Cutting an eight-site piece of the triangular lattice into fragments: lower bounds in the Hubbard model

The sites, with one orbital each, lie on a triangular grid:

 1   2   3       4
       5   6   7
             8

The 10 nearest-neighbour bonds are 1–2–3, 5–6–7–8, 2–5, 3–5, 3–6, 4–7 and 6–8. The Hamiltonian is H = −t Σ hᵢⱼ + U Σ nᵢ↑nᵢ↓, where hᵢⱼ = Σσ (c†ᵢσ cⱼσ + h.c.) hops along a bond. Here t = 1 and U = 6, so energies are in units of t.

We bound E₀, the lowest energy of this finite lattice model with six electrons, using interacting pieces of at most six sites.

Bounds are rounded outwards (lower ones down, upper ones up), unless marked “about”. Gaps and percentages come from the printed numbers.

From above, the best determinant found, which breaks spin symmetry with |n↑ − n↓| up to 0.94, gives −5.635 and a Lanczos vector of spin 0 over 3136 determinants gives E₀ ≤ −7.064, with a hopping energy of −8.63. For a lower bound, put xᵢ = nᵢ − 1 and qᵢ = xᵢ²/2. Since Σxᵢ = −2, the on-site terms equal 6Σqᵢ − 6, and any multiple μ(Σxᵢ + 2) can be subtracted. If H is cut into pieces, E₀ is at least the sum of their lowest eigenvalues, each taken over all electron numbers N and spins S (Anderson's bound).

Start with the stars (a site and its neighbours). A piece that lies inside a larger one is dropped. Each term is shared equally among those of the four pieces that contain it. Here μ = −2.4, which leaves a constant of −1.2.

piece | how many | N, S | energy ≥
−h₁₂ − 0.5(h₂₃ + h₂₅) − (1/3)h₃₅ + 6q₁ + 3q₂ + 2(q₃ + q₅) + 2.4x₁ + 1.2x₂ + 0.8(x₃ + x₅) | 1 | 3, 1/2 | −1.559
−0.5(h₂₃ + h₂₅ + h₃₆ + h₅₆) − (1/3)h₃₅ + 3q₂ + 2(q₃ + q₅ + q₆) + 1.2x₂ + 0.8(x₃ + x₅ + x₆) | 1 | 2, 0 | −1.561
−(1/3)h₃₅ − 0.5(h₃₆ + h₅₆ + h₆₇ + h₆₈ + h₇₈) + 2(q₃ + q₅ + q₆) + 3(q₇ + q₈) + 0.8(x₃ + x₅ + x₆) + 1.2(x₇ + x₈) | 1 | 4, 0 | −1.938
−h₄₇ − 0.5(h₆₇ + h₆₈ + h₇₈) + 6q₄ + 2q₆ + 3(q₇ + q₈) + 2.4x₄ + 0.8x₆ + 1.2(x₇ + x₈) | 1 | 3, 1/2 | −1.697

So E₀ ≥ −1.2 − 1.559 − 1.561 − 1.938 − 1.697 = −7.955. The pieces' ground states disagree: ⟨h₆₈⟩ is 0.85 in {3, 5, 6, 7, 8} but 1.22 in {4, 6, 7, 8} (the symmetry-averaged trial state has 1.02), and ⟨q₃⟩ is 0.141 in {3, 5, 6, 7, 8} but 0.260 in {2, 3, 5, 6} (the trial state has 0.198). Moving a little of a term to the piece where it contributes the higher energy raises the sum.

The next table tunes the shares, then adds a free-electron piece that spans the whole graph (its minimum is −Σ|one-electron levels|), and then lets overlapping pieces trade terms Sᵢ·Sⱼ, xᵢxⱼ and longer hops that cancel in the sum. Each entry has its own tuned μ.

pieces | how many | sites in each | equal | tuned | free piece | trades | gap/hopping energy | seconds
bonds | 10 | 2 | −11.781 | −11.417 | −9.103 | −9.103 | 24% | 0.7
stars | 4 | 4–5 | −7.926 | −7.519 | −7.519 | −7.448 | 4.4% | 2.1
connected triples | 13 | 3 | −9.951 | −9.446 | −8.697 | −8.217 | 13% | 1.8
connected sets of four | 15 | 4 | −9.105 | −7.726 | −7.726 | −7.578 | 6.0% | 3.2
bonds with all their neighbours | 3 | 5–6 | −7.727 | −7.235 | −7.235 | −7.214 | 1.7% | 8.4

For the bonds with all their neighbours, the three steps remove 74%, 0% and 3% of the equal shares' gap. Without the free piece, the tuned bonds do worse than simply dropping U, which gives about −10.58.

Here is a whole certificate on the bonds with all their neighbours, with the shares from the column “tuned” rounded. Here μ = −2.11, which leaves a constant of −1.78. A piece's slack is its mean in the trial state less its bound.

piece | copies | N, S | energy ≥ | slack
−h₁₂ − 0.88(h₂₃ + h₂₅) − 0.6h₃₅ − 0.37(h₃₆ + h₅₆) + 6q₁ + 5.63q₂ + 3.82(q₃ + q₅) + 0.68q₆ + 2.11x₁ + 2.07x₂ + 1.3(x₃ + x₅) + 0.35x₆ | 1 | 3, 1/2 | −2.269 | 0.093
−0.12(h₂₃ + h₂₅) − 0.24h₃₅ − 0.18(h₃₆ + h₅₆) − 0.1h₆₇ − 0.19h₆₈ − 0.05h₇₈ + 0.37q₂ + 1.23(q₃ + q₅) + 1.07q₆ + 0.23q₇ + 0.66q₈ + 0.04x₂ + 0.42(x₃ + x₅) + 0.33x₆ + 0.02x₇ + 0.22x₈ | 1 | 5, 1/2 | −0.610 | 0.026
−0.16h₃₅ − 0.45(h₃₆ + h₅₆) − h₄₇ − 0.9h₆₇ − 0.81h₆₈ − 0.95h₇₈ + 0.95(q₃ + q₅) + 6q₄ + 4.25q₆ + 5.77q₇ + 5.34q₈ + 0.39(x₃ + x₅) + 2.11x₄ + 1.43x₆ + 2.09x₇ + 1.89x₈ | 1 | 4, 0 | −2.582 | 0.058

So E₀ ≥ −1.78 − 2.269 − 0.610 − 2.582 = −7.241. The slacks add up to 0.177, which is this certificate's gap, and 53% of that lies in the piece on {1, 2, 3, 5, 6}. The best entry in the table of all the cuts gives −7.214 ≤ E₀ ≤ −7.064.